Spin conditions in density-matrix bounds: MgF⁻ at 3.6 Å, (8e, 7o)

The bond is stretched from 1.82 to 3.6 Å. H is the Coulomb Hamiltonian of 8 electrons in the 7 natural orbitals of a CASSCF/cc-pVTZ solution, averaged equally over ³B₁ and ¹A₁, with 7 inner orbitals (5 a₁, 1 b₁, 1 b₂) kept full. This finite model is defined by its integrals in double precision, and its lower bounds say nothing about the continuum.

Orbitals (C2v labels; outer means beyond the valence shells):
1 (b₁), 2 (b₂): F 2pπ
3 (a₁): F 2pσ
4 (a₁): Mg 3sσ
5 (b₁): Mg 3pπ
6 (a₁): outer F pσ
7 (b₂): outer F pπ

The determinant Φ with occupations |2221100⟩ and unpaired spins up lies at −299.0027 hartree. E is H's lowest triplet eigenvalue, in millihartree (mEh) from there, and −E will be called the correlation energy. How much does each way of imposing the spin tighten the lower bound, and can the bounds order the triplet and the singlet of this H?

Energy bounds are rounded outwards (lower ones down, upper ones up). The gaps and percentages that follow come from the printed numbers.

⟨H⟩ is linear in the one- and two-electron density matrices (the moments), so its minimum under conditions that every state obeys is a lower bound, here certified in interval arithmetic. The minimizing moments are called the optimum. With annihilators a, occupations n = a†a and their total N, ⟨B†B⟩ ≥ 0 for any linear combination B of monomials aa (D), a†a† (Q) or a†a (G). For aaa (T1) or a†aa (T2), the three-electron terms cancel in ⟨B†B + BB†⟩ ≥ 0. T2′ is ⟨B†B + CC†⟩ ≥ 0, where C is of type a†aa and B adds single annihilators to it.

Full CI (150 ³B₁ functions) gives a state Ψ with the leading weights |2221100⟩ 0.982, |2111111⟩ 0.0075, |2201120⟩ 0.0055, |2021102⟩ 0.0038, |2202110⟩ 0.00035, |2112101⟩ 0.00024 and occupations 2.000, 1.984, 1.980, 1.000, 1.000, 0.020, 0.016. Ψ proves E ≤ −54.064 and is numerically exact, so a lower bound's gap to that is its own slack. The lowest singlet (¹A₁, led by |2222000⟩ 0.939, |2220200⟩ 0.044) is at most −122.392, the lowest quintet (⁵B₁, led by |2211110⟩ 0.963, |2121101⟩ 0.031) is at most 903.9 and the lowest septet (⁷B₁, led by |2111111⟩ 0.999, |1111211⟩ 0.00079) is at most 2009.2.

With only ⟨X(N − 8)⟩ = 0, for X = 1 or a†a, every spin is admitted, so the singlet caps the bound at −122.392. ⟨X(S_z − 1)⟩ = 0 admits every S ≥ 1. ⟨S²⟩ = 2 on spin-averaged moments admits mixtures, such as 2/3 singlet and 1/3 quintet (2/3×0 + 1/3×6 = 2). Those trial states give 2/3×(−122.392) + 1/3×903.9 ≈ 219.7, which is above E, so this mixture does no harm. One can also fix ⟨S²⟩ together with any S_z of the triplet. In the top component, S_z = 1, which is Ψ's and has 5 ↑ and 3 ↓ electrons, ⟨S₋S₊⟩ = 2 − 1×2 = 0, so ⟨XS₊⟩ = 0 as well.

Lower bounds on E, with gaps over the correlation energy (– was not run):
imposed | moments | DQG | DQG+T1 | DQG+T1+T2′ | seconds | ⟨S²⟩ at DQG
no spin | 209 | −125.2 (132%) | −123.1 (128%) | −122.6 (127%) | 0.1/0.3/1.3 | 0.02
S², averaged | 209 | −61.57 (14%) | −54.856 (1.5%) | −54.253 (0.35%) | 0.1/0.3/1.2 | 2.00
S_z = 1 alone | 503 | −54.835 (1.4%) | −54.576 (0.95%) | – | 0.4/0.9 | 2.00
S², S_z = 0 | 503 | −61.16 (13%) | −54.772 (1.3%) | – | 0.4/0.8 | 2.00
S², S_z = 1, S₊ | 503 | −54.831 (1.4%) | −54.575 (0.95%) | −54.149 (0.16%) | 0.4/0.9/5.0 | 2.00

The top component closes 90% of the averaged DQG gap. In a true triplet, the projection theorem gives that component's n↑, n↓ = n/2 ± 1/2 ⟨s·S⟩ for an orbital with occupation n and spin s. At the DQG optima (uncertified):
orbital | n↑, n↓ in Ψ | top component | averaged n | averaged ⟨s·S⟩ | implied n↑, n↓
1 | 1.000, 1.000 | 1.000, 1.000 | 1.957 | 0.059 | 1.008, 0.949
2 | 0.992, 0.992 | 0.992, 0.992 | 1.964 | 0.028 | 0.996, 0.968
3 | 0.990, 0.990 | 0.990, 0.989 | 1.962 | 0.023 | 0.993, 0.970
4 | 1.000, 0.001 | 1.000, 0.001 | 1.105 | 0.911 | 1.008, 0.097
5 | 1.000, 0.000 | 1.000, 0.000 | 0.968 | 0.955 | 0.962, 0.007
6 | 0.010, 0.010 | 0.010, 0.010 | 0.024 | 0.012 | 0.018, 0.006
7 | 0.008, 0.008 | 0.008, 0.008 | 0.020 | 0.012 | 0.016, 0.004
No triplet has n₁↑ = 1.008 or n₄↑ = 1.008.

Even in the top component, the DQG optimum violates T1, for example on orbitals 2 [F 2pπ], 3 [F 2pσ] and 7 [outer F pπ]. For B = a₇↓a₃↓a₂↓ (braces are anticommutators), {B†, B} = n₂↓n₃↓n₇↓ + (1−n₂↓)(1−n₃↓)(1−n₇↓) = 1 − n₂↓ − n₃↓ − n₇↓ + n₂↓n₃↓ + n₂↓n₇↓ + n₃↓n₇↓ has the mean 0.00004 in Ψ, but −0.00018 in that optimum. Alone, this inequality gives E ≥ −54.825, closing 0.8% of the gap.

There too, the DQG optimum violates T2, for example on orbitals 2 [F 2pπ], 3 [F 2pσ], 6 [outer F pσ] and 7 [outer F pπ]. Take B₁ = a†₆↑a₇↓a₃↓ and B₂ = a†₃↑a₃↓a₂↓.
rounded mean of | Ψ | DQG
{B₁†, B₁} = n₃↓(1−n₆↑)n₇↓ + (1−n₃↓)n₆↑(1−n₇↓) = n₆↑ − n₃↓n₆↑ + n₃↓n₇↓ − n₆↑n₇↓ | 0.00974 | 0.00995
{B₂†, B₂} = n₂↓(1−n₃↑)n₃↓ + (1−n₂↓)n₃↑(1−n₃↓) | 0.00288 | 0.00261
{B₁†, B₂} = −[n₃↓ + (1−n₃↓)]a†₃↑a†₇↓a₆↑a₂↓ = −a†₃↑a†₇↓a₆↑a₂↓ | −0.00524 | −0.00541
In the last column the cross term's size exceeds the Cauchy–Schwarz limit √(0.00995×0.00261) = 0.00510. For B = B₁ + 2B₂, ⟨B†B + BB†⟩ = 0.00995 + 4×0.00261 − 4×0.00541 = −0.00125, against 0.00030 in Ψ. Alone, this 2×2 block gives E ≥ −54.820, closing 1.4% of the gap.

With averaged moments, the DQG optimum violates T1, for example on orbitals 4 [Mg 3sσ] and 5 [Mg 3pπ]. For B = a₅↓a₅↑a₄↑, {B†, B} = n₄↑n₅↑n₅↓ + (1−n₄↑)(1−n₅↑)(1−n₅↓) = 1 − n₄↑ − n₅↑ − n₅↓ + n₄↑n₅↑ + n₄↑n₅↓ + n₅↑n₅↓ has the rounded mean 0.000 in the averaged Ψ, but −0.010 in that optimum.

The singlet is bounded with averaged moments and ⟨S²⟩ = 0. With the top component's bounds and the two trial energies, that encloses its height above the triplet.
conditions | singlet ≥ | at least | at most
DQG | −123.968 | −123.968 − (−54.064) = −69.904 | −122.392 − (−54.831) = −67.561
DQG+T1 | −122.985 | −122.985 − (−54.064) = −68.921 | −122.392 − (−54.575) = −67.817
DQG+T1+T2′ | −122.503 | −122.503 − (−54.064) = −68.439 | −122.392 − (−54.149) = −68.243
DQG proves that the singlet is the lower of the two in these orbitals, and the last rung pins the splitting to a width of 0.196, or 0.29% of the trial energies' difference.